An off-centre donor in a parabolic dot and a magnetic field

The confinement has ω_x = 0.25, ω_y = 0.25 and ω_z = 0.25, and B = 1 lies along z. In effective atomic units and without spin, H = ½(p + A)² + 0.03125x² + 0.03125y² + 0.03125(z − 3)² − 1/r, with A = (−½y, ½x, 0). Enclose E, the lowest level with L_z = m = 0, in the 3D continuum.

Bounds, including intermediate ones, are rounded outwards (lower ones down, upper ones up). Gaps and percentages come from the printed numbers.

In this sector H = H₀ − 1/r with H₀ = ½p² + (5/32)ρ² + 0.03125z² − 0.1875z + 9/32, where ρ² = x² + y². Its transverse frequency is 0.5590. Its spectrum in the sector starts at E₀ = 0.5590 + 0.5·0.25 ≈ 0.6840.

Dropping the harmonic terms leaves the Coulomb level n = 1, so E ≥ −1/2. By the diamagnetic inequality, 0.415(p + A)² − 1/r ≥ −0.5/0.83. The rest of H is at least 0.1851, so E ≥ −0.4174. Giving 0.4p² to the attraction puts its level n = 1 at −0.5/0.8. Then H₀ − 0.4p² starts at 0.68402·√0.2 ≥ 0.3059. Together, E ≥ −0.3191. From above, the trial function e^(−λr) with nℓ = 1s has ⟨H⟩ = 0.5λ² − λ + 9/32 + 0.34375/λ², and λ = 1.3 gives E ≤ 0.0297.

To prove E ≥ ε, show that H − ε has no negative eigenvalue. For a share t of the kinetic energy, write H − ε = [t(p² + λ²)/2 − 1/r] + W. The bracket is diagonal in the Sturmians, which are Coulomb functions with the common exponent λ and ⟨1/r⟩ = 1. Its entries are tλn − 1, with n = radial nodes + ℓ + 1, so only the first few are negative. If W ≥ 0, then W ≥ WP(PWP)⁻¹PW for any projector P (Aronszajn), and with P on a few Sturmians that leaves a finite matrix. For one function φ, with w = ⟨s, Wφ⟩ on each Sturmian s, the determinant changes sign, so that one negative eigenvalue is lifted, if ⟨φ, Wφ⟩ + Σw²/(tλn − 1) < 0. Sturmians left out of a table have w = 0.

Take t = 0.49, λ = 1.5 and ε = −0.071. Then H₀ − 0.245p² starts at 0.68402·√0.51 ≥ 0.48848. That is at least ε + tλ²/2 = 0.48025, so W ≥ 0. For the single Sturmian φ with nℓ = 1s,
  Wφ = [0.765/r − 0.77275 + (5/32)ρ² + 0.03125z² − 0.1875z]φ.
The table has each operator's element between s and φ at λ = 1. By scaling, w is their sum with the weights −0.77275/1.5 ≈ −0.51517, 0.15625/1.5³ ≈ 0.046296, 0.03125/1.5³ ≈ 0.0092593 and −0.1875/1.5² ≈ −0.083333, plus 0.765 for s = φ.
s (nℓ) | overlap | ρ² | z² | z | w | tλn − 1 | w²/(tλn − 1)
1s | 1 | 2 | 1 | 0 | 0.35168 | −0.265 | −0.46671
2s | −√2/2 | −3√2 | −3√2/2 | 0 | 0.14822 | 0.47 | 0.046743
2p | 0 | 0 | 0 | √2 | −0.11785 | 0.47 | 0.029550
3s | 0 | 2√3 | √3 | 0 | 0.17641 | 1.205 | 0.025826
3p | 0 | 0 | 0 | −√2/2 | 0.058925 | 1.205 | 0.00288
3d | 0 | −√6 | √6 | 0 | −0.090721 | 1.205 | 0.0068301
4s | 0 | −1 | −1/2 | 0 | −0.050926 | 1.94 | 0.00134
4d | 0 | 1 | −1 | 0 | 0.037037 | 1.94 | 7.07e-4
The last column and ⟨φ, Wφ⟩ = 0.35168 add up to −0.0012 < 0. That lifts the bracket's only negative entry, so E ≥ −0.071.

A mixture φ = Σ c·s does better, at t = 0.36, λ = 1.8 and ε = −0.04. Then H₀ − 0.18p² starts at 0.68402·√0.64 ≥ 0.54721. That covers ε + tλ²/2 = 0.5432. With ⟨X⟩ for ⟨s, Xφ⟩ at λ = 1.8,
  w = ⟨s, Wφ⟩ = 1.152·n·c − 1.29875⟨1⟩ + 0.15625⟨ρ²⟩ + 0.03125⟨z²⟩ − 0.1875⟨z⟩.
s (nℓ) | c | ⟨1⟩ | ⟨ρ²⟩ | ⟨z²⟩ | ⟨z⟩ | w | tλn − 1 | w²/(tλn − 1)
1s | 20 | 13.0753 | 10.0761 | 5.66805 | 1.09121 | 7.6054 | −0.352 | −164.32
2s | −5 | −13.4123 | −25.0673 | −14.7611 | −3.08642 | 2.0999 | 0.296 | 14.897
2p | 2 | 2.77778 | 3.60082 | 5.40123 | 14.4285 | −0.97357 | 0.296 | 3.2022
3s | 0 | 3.40207 | 26.2551 | 16.7649 | 3.78008 | −0.50094 | 0.944 | 0.266
3p | −1 | −2.77778 | −7.20165 | −10.8025 | −12.1414 | 0.96532 | 0.944 | 0.987
3d | 1 | 1.66667 | −12.3956 | 19.5972 | 3.74209 | −0.73463 | 0.944 | 0.572
4s | 0 | 0 | −12.241 | −9.2708 | −2.1824 | −1.7932 | 1.592 | 2.0198
4p | 0 | 0.87841 | 6.8321 | 10.248 | 3.4543 | −0.40075 | 1.592 | 0.101
4d | 0 | −0.68041 | 6.5040 | −15.324 | −3.0554 | 1.9939 | 1.592 | 2.4973
4f | 0 | 0 | −5.8561 | 5.8561 | 2.0286 | −1.1124 | 1.592 | 0.777
5s | 0 | 0 | 1.7720 | 2.2947 | 0.48801 | 0.25708 | 2.24 | 0.0295
5p | 0 | 0 | −3.2207 | −4.8310 | −0.23907 | −0.60938 | 2.24 | 0.166
5d | 0 | 0 | −0.0232653 | 4.73785 | 0.816590 | −0.0086880 | 2.24 | 3.37e-5
5f | 0 | 0 | 4.1409 | −4.1409 | −0.71722 | 0.65209 | 2.24 | 0.190
5g | 0 | 0 | −3.0120 | 3.0120 | 0 | −0.37650 | 2.24 | 0.0633
6s | 0 | 0 | 0.17147 | −0.17147 | 0 | 0.021434 | 2.888 | 1.59e-4
6p | 0 | 0 | 0.60865 | 0.91298 | 0 | 0.12363 | 2.888 | 0.00529
6d | 0 | 0 | −0.45827 | −0.50409 | 0 | −0.087358 | 2.888 | 0.00264
6f | 0 | 0 | −0.97601 | 0.97601 | 0 | −0.12200 | 2.888 | 0.00515
6g | 0 | 0 | 0.95249 | −0.95249 | 0 | 0.11906 | 2.888 | 0.00491
Here Σ cw = 138.0 and the last column sums to −138.5. Their total is negative, so E ≥ −0.04.

Now P takes all Sturmians with n ≤ N. The upper bound is Rayleigh–Ritz's in the same shells, with its own λ, and both are checked in interval arithmetic.
N | functions | λ | t | lower | upper | gap/binding | seconds, given λ
1 | 1 | 1.4 | 0.54 | −0.066 | 0.030 | 0.13 | 0.01
2 | 3 | 1.9 | 0.33 | −0.047 | −0.003 | 0.062 | 0.01
3 | 6 | 1.5 | 0.47 | −0.0325 | −0.0231 | 0.013 | 0.01
5 | 15 | 2 | 0.3 | −0.02897 | −0.02788 | 0.0015 | 0.01
7 | 28 | 2 | 0.3 | −0.028421 | −0.028345 | 1.1e-4 | 0.01
10 | 55 | 2.5 | 0.2043 | −0.02838298 | −0.02838134 | 2.3e-6 | 0.03
14 | 105 | 2.5 | 0.2043 | −0.028382118 | −0.028382103 | 2.1e-8 | 0.06
With E₀ ≈ 0.6840169944, the binding energy obeys 0.712399097 ≤ E₀ − E ≤ 0.712399113, and relative gaps use its lower end. The earlier lower bounds fall short of the best upper one by 66% (free atom), 55% (diamagnetic inequality), 41% (shared kinetic energy), 6.0% (one-function projection) and 1.6% (mixture). For a host like CdTe (mass 0.1, permittivity 10) the energy unit is 27.2 meV, so this level lies about 19.4 meV below E₀ at 23.5 T.

Perturbation theory from −1/2 adds 0.625 at first order, and −0.4234 (ℓ = 0), −81/1024 (ℓ = 1) and −5/96 (ℓ = 2) at second order. Its total, −0.430, is below the best lower bound by 56% of the binding energy.

Keeping only the lowest angular momenta, at N = 7 and the same λ, with t searched afresh:
max ℓ | its weight in ψ at N = 14 (uncertified) | lower | upper
0 | 0.9418 | −0.059 | 0.009
1 | 0.0439 | −0.0364 | −0.014
2 | 0.0119 | −0.02923 | −0.0255
3 | 0.0018 | −0.02864 | −0.02751
4 | 4.2e-4 | −0.028450 | −0.02814

The best Ritz function's moments (uncertified), with the first trial's in brackets, are ⟨1/r⟩ ≈ 1.18 (1.30), ⟨ρ²⟩ ≈ 1.04 (1.18), ⟨z²⟩ ≈ 0.941 (0.592) and ⟨z⟩ ≈ 0.374 (0).

Other levels, bounded the same way:
sector | level | lower | upper | level − E ≥ | ≤
m = −1 | 1 | 0.35107 | 0.35108 | 0.37945 | 0.37947
m = −2 | 1 | 0.48208 | 0.48210 | 0.51046 | 0.51049
m = −3 | 1 | 0.57727 | 0.57728 | 0.60565 | 0.60567

Varying a factor on the confining frequencies:
factor | E₀ | binding at least | at most
0.3 | 0.5431 | 0.84419 | 0.84422
0.7 | 0.6172 | 0.79214 | 0.79218
1 | 0.6840 | 0.71239 | 0.71240
1.4 | 0.7853 | 0.57698 | 0.57699